From D towards DQG, one inequality at a time: 1,2-dioxetanedione (C₂O₄) with C1–C2 at 1.9 Å, (6e, 6o)

The model geometry is planar C2v, with these bond lengths in Å: C1–O1, C2–O4 1.17; C1–O2, C2–O3 1.39; C1–C2 1.55; O2–O3 1.42. Angle: O1–C1–C2 142°. From there C1–C2 is set to 1.9 Å, with the other exactly given coordinates fixed. H is the Coulomb Hamiltonian of 6 electrons in the 6 natural orbitals of a ¹A₁ CASSCF/6-31G solution, with 19 inner orbitals (9 a₁, 1 a₂, 1 b₁, 8 b₂) kept full. This finite model is defined by its integrals in double precision, and its lower bounds say nothing about the continuum.

Orbitals (C2v labels; main atomic weights):
1 (a₁): σ(C1–C2); C 2p 58%, C 2s 33%
2 (b₁): π(C–O, C–C); O1/O4 2p 61%, C 2p 37%
3 (a₂): π(C1–O1, C2–O4); O1/O4 2p 69%, C 2p 29%
4 (b₁): π*(C1–O1, C2–O4); C 2p 56%, O1/O4 2p 38%
5 (a₂): π*(C–O, C–C); C 2p 62%, O1/O4 2p 30%
6 (b₂): σ*(C1–C2); C 2p 48%, C 2s 35%

The determinant Φ with occupations |222000⟩ lies at −374.7900 hartree. E is H's lowest singlet eigenvalue, in millihartree (mEh) from there, and −E will be called the correlation energy. Starting from the D lower bound, how much does each short violated inequality of type Q or G buy?

Energy bounds are rounded outwards (lower ones down, upper ones up). The gaps and percentages that follow come from the printed numbers.

⟨H⟩ is linear in the one- and two-electron density matrices (the moments), so its minimum under conditions that every state obeys is a lower bound, here certified in interval arithmetic. The minimizing moments are called the optimum. With annihilators a, occupations n = a†a and their total N, ⟨B†B⟩ ≥ 0 for any linear combination B of monomials aa (D), a†a† (Q) or a†a (G). The moments are spin-invariant, and obey the sum rules ⟨X(N − 6)⟩ = ⟨XS_z⟩ = 0 for X = 1 or a†a.

Full CI (52 ¹A₁ functions) gives a state Ψ with the leading weights |222000⟩ 0.897, |211110⟩ 0.033, |022002⟩ 0.027, |220200⟩ 0.012, |202200⟩ 0.0099, |220020⟩ 0.0068 and occupations 1.936, 1.928, 1.922, 0.085, 0.065, 0.063. Ψ proves E ≤ −103.38 and is numerically exact, so a lower bound's gap to that is its own slack. D gives E ≥ −2001.0, a gap of 1836% of the correlation energy, and DQG gives E ≥ −109.66 (6.1%, in 0.07 s). Each step below finds a few monomials that expose a violation in the last optimum, imposes the condition on all their combinations (a small block of its matrix), and minimizes again. Progress is given as a share of the way from D to DQG. Moments are uncertified, and those of the D optimum include the occupations 0.000, 2.911, 2.962, 0.089, 0.038, 0.000.

Step 1. The optimum violates G on orbitals 2 [π(C–O, C–C)] and 3 [π(C1–O1, C2–O4)]. Take B₁ = a†₂↑a₃↓ and B₂ = a†₃↑a₂↓.
rounded mean of | Ψ | D
B₁†B₁ = (1−n₂↑)n₃↓ = n₃↓ − n₂↑n₃↓ | 0.018 | 0.044
B₂†B₂ = n₂↓(1−n₃↑) = n₂↓ − n₂↓n₃↑ | 0.021 | 0.019
B₁†B₂ = a†₃↓a₂↑a†₃↑a₂↓ = −a†₃↑a†₃↓a₂↓a₂↑ | −0.018 | 2.873
In the last column the cross term's size exceeds the Cauchy–Schwarz limit √(0.044×0.019) = 0.029. For B = B₁ − B₂, ⟨B†B⟩ = 0.044 + 0.019 − 2×2.873 = −5.683, against 0.075 in Ψ. Then E ≥ −1588.9, up by 412.1, and 22% of the way.

Step 2. The optimum violates Q on orbital 1 [σ(C1–C2)]. For B = a†₁↑a†₁↓, B†B = (1−n₁↑)(1−n₁↓) = 1 − n₁↑ − n₁↓ + n₁↑n₁↓ has the mean 0.029 in Ψ, but −0.747 in that optimum. Then E ≥ −1454.6, up by 134.3, and 29% of the way.

Step 3. The optimum violates G on orbitals 1 [σ(C1–C2)], 2 [π(C–O, C–C)], 3 [π(C1–O1, C2–O4)] and 6 [σ*(C1–C2)]. Take B₁ = a†₃↑a₆↓ and B₂ = a†₂↑a₁↓.
rounded mean of | Ψ | after step 2
B₁†B₁ = (1−n₃↑)n₆↓ = n₆↓ − n₃↑n₆↓ | 0.001 | −0.123
B₂†B₂ = n₁↓(1−n₂↑) = n₁↓ − n₁↓n₂↑ | 0.033 | −0.203
B₁†B₂ = a†₆↓a₃↑a†₂↑a₁↓ = a†₂↑a†₆↓a₃↑a₁↓ | −0.001 | 0.528
The last column's −0.203 for B₂ is already impossible, and the cross term makes it worse. For B = B₁ − B₂, ⟨B†B⟩ = −0.123 − 0.203 − 2×0.528 = −1.382, against 0.036 in Ψ. Then E ≥ −1245.6, up by 209.0, and 40% of the way.

Step 4. The optimum violates G on orbitals 2 [π(C–O, C–C)], 3 [π(C1–O1, C2–O4)] and 4 [π*(C1–O1, C2–O4)]. Take B₁ = a†₂↑a₃↑ and B₂ = a†₃↓a₄↓.
rounded mean of | Ψ | after step 3
B₁†B₁ = (1−n₂↑)n₃↑ = n₃↑ − n₂↑n₃↑ | 0.035 | 0.239
B₂†B₂ = (1−n₃↓)n₄↓ = n₄↓ − n₃↓n₄↓ | 0.022 | −0.047
B₁†B₂ = a†₃↑a₂↑a†₃↓a₄↓ = a†₃↑a†₃↓a₄↓a₂↑ | 0.000 | 0.730
The last column's −0.047 for B₂ is already impossible, and the cross term makes it worse. For B = B₁ − B₂, ⟨B†B⟩ = 0.239 − 0.047 − 2×0.730 = −1.268, against 0.057 in Ψ. Then E ≥ −1203.5, up by 42.1, and 42% of the way.

Step 5. The optimum violates G on orbitals 1 [σ(C1–C2)] and 3 [π(C1–O1, C2–O4)]. For B = a†₃↑a₁↓, B†B = n₁↓(1−n₃↑) = n₁↓ − n₁↓n₃↑ has the mean 0.037 in Ψ, but −0.566 in that optimum. Then E ≥ −1190.1, up by 13.4, and 43% of the way.

Step 6. The optimum violates Q on orbitals 2 [π(C–O, C–C)] and 3 [π(C1–O1, C2–O4)]. Take B₁ = a†₂↑a†₂↓ and B₂ = a†₃↑a†₃↓.
rounded mean of | Ψ | after step 5
B₁†B₁ = (1−n₂↑)(1−n₂↓) = 1 − n₂↑ − n₂↓ + n₂↑n₂↓ | 0.018 | 0.023
B₂†B₂ = (1−n₃↑)(1−n₃↓) = 1 − n₃↑ − n₃↓ + n₃↑n₃↓ | 0.021 | −0.013
B₁†B₂ = a₂↓a₂↑a†₃↑a†₃↓ = a†₃↑a†₃↓a₂↓a₂↑ | 0.018 | −0.538
The last column's −0.013 for B₂ is already impossible, and the cross term makes it worse. For B = B₁ + B₂, ⟨B†B⟩ = 0.023 − 0.013 − 2×0.538 = −1.066, against 0.075 in Ψ. Then E ≥ −1128.2, up by 61.9, and 46% of the way.

Step 7. The optimum violates G on orbital 2 [π(C–O, C–C)]. For B = a†₂↑a₂↓, B†B = (1−n₂↑)n₂↓ = n₂↓ − n₂↑n₂↓ has the mean 0.018 in Ψ, but −0.337 in that optimum. Then E ≥ −1114.1, up by 14.1, and 47% of the way.

Step 8. The optimum violates G on orbital 3 [π(C1–O1, C2–O4)]. For B = a†₃↑a₃↓, B†B = (1−n₃↑)n₃↓ = n₃↓ − n₃↑n₃↓ has the mean 0.018 in Ψ, but −0.277 in that optimum. Then E ≥ −1101.3, up by 12.8, and 48% of the way.

Step 9. The optimum violates Q on orbitals 1 [σ(C1–C2)] and 6 [σ*(C1–C2)]. For B = a†₁↑a†₆↓, B†B = (1−n₁↑)(1−n₆↓) = 1 − n₁↑ − n₆↓ + n₁↑n₆↓ has the mean 0.002 in Ψ, but −0.359 in that optimum. Then E ≥ −1086.9, up by 14.4, and 48% of the way.

Step 10. The optimum violates G on orbitals 1 [σ(C1–C2)], 3 [π(C1–O1, C2–O4)] and 5 [π*(C–O, C–C)]. Take B₁ = a†₃↑a₁↓ and B₂ = a†₁↑a₅↓.
rounded mean of | Ψ | after step 9
B₁†B₁ = n₁↓(1−n₃↑) = n₁↓ − n₁↓n₃↑ | 0.037 | 0.091
B₂†B₂ = (1−n₁↑)n₅↓ = n₅↓ − n₁↑n₅↓ | 0.002 | 0.023
B₁†B₂ = a†₁↓a₃↑a†₁↑a₅↓ = −a†₁↑a†₁↓a₅↓a₃↑ | 0.000 | 0.303
In the last column the cross term's size exceeds the Cauchy–Schwarz limit √(0.091×0.023) = 0.046. For B = B₁ − B₂, ⟨B†B⟩ = 0.091 + 0.023 − 2×0.303 = −0.492, against 0.039 in Ψ. Then E ≥ −1085.7, up by 1.2, and 48% of the way.

Some later steps, taken in the same way:
step | type | the block's lowest eigenvalue | E ≥ | of the way | gap over −E
15 | G | −0.29 | −956.4 | 55% | 825%
20 | G | −0.17 | −884.9 | 59% | 756%
30 | G | −0.21 | −691.1 | 69% | 569%
40 | G | −0.11 | −568.8 | 76% | 450%

At step 10, withdrawing the block of step 1, 2, 3, 4, 5, 6, 7, 8, 9 or 10 would cost under 0.1, 55.4, 161.5, 60.5, under 0.1, 103.4, 20.8, 22.0, 14.3 or 1.2 mEh. After step 40, the whole matrices still have an eigenvalue of −0.35 in Q and −1.3 in G.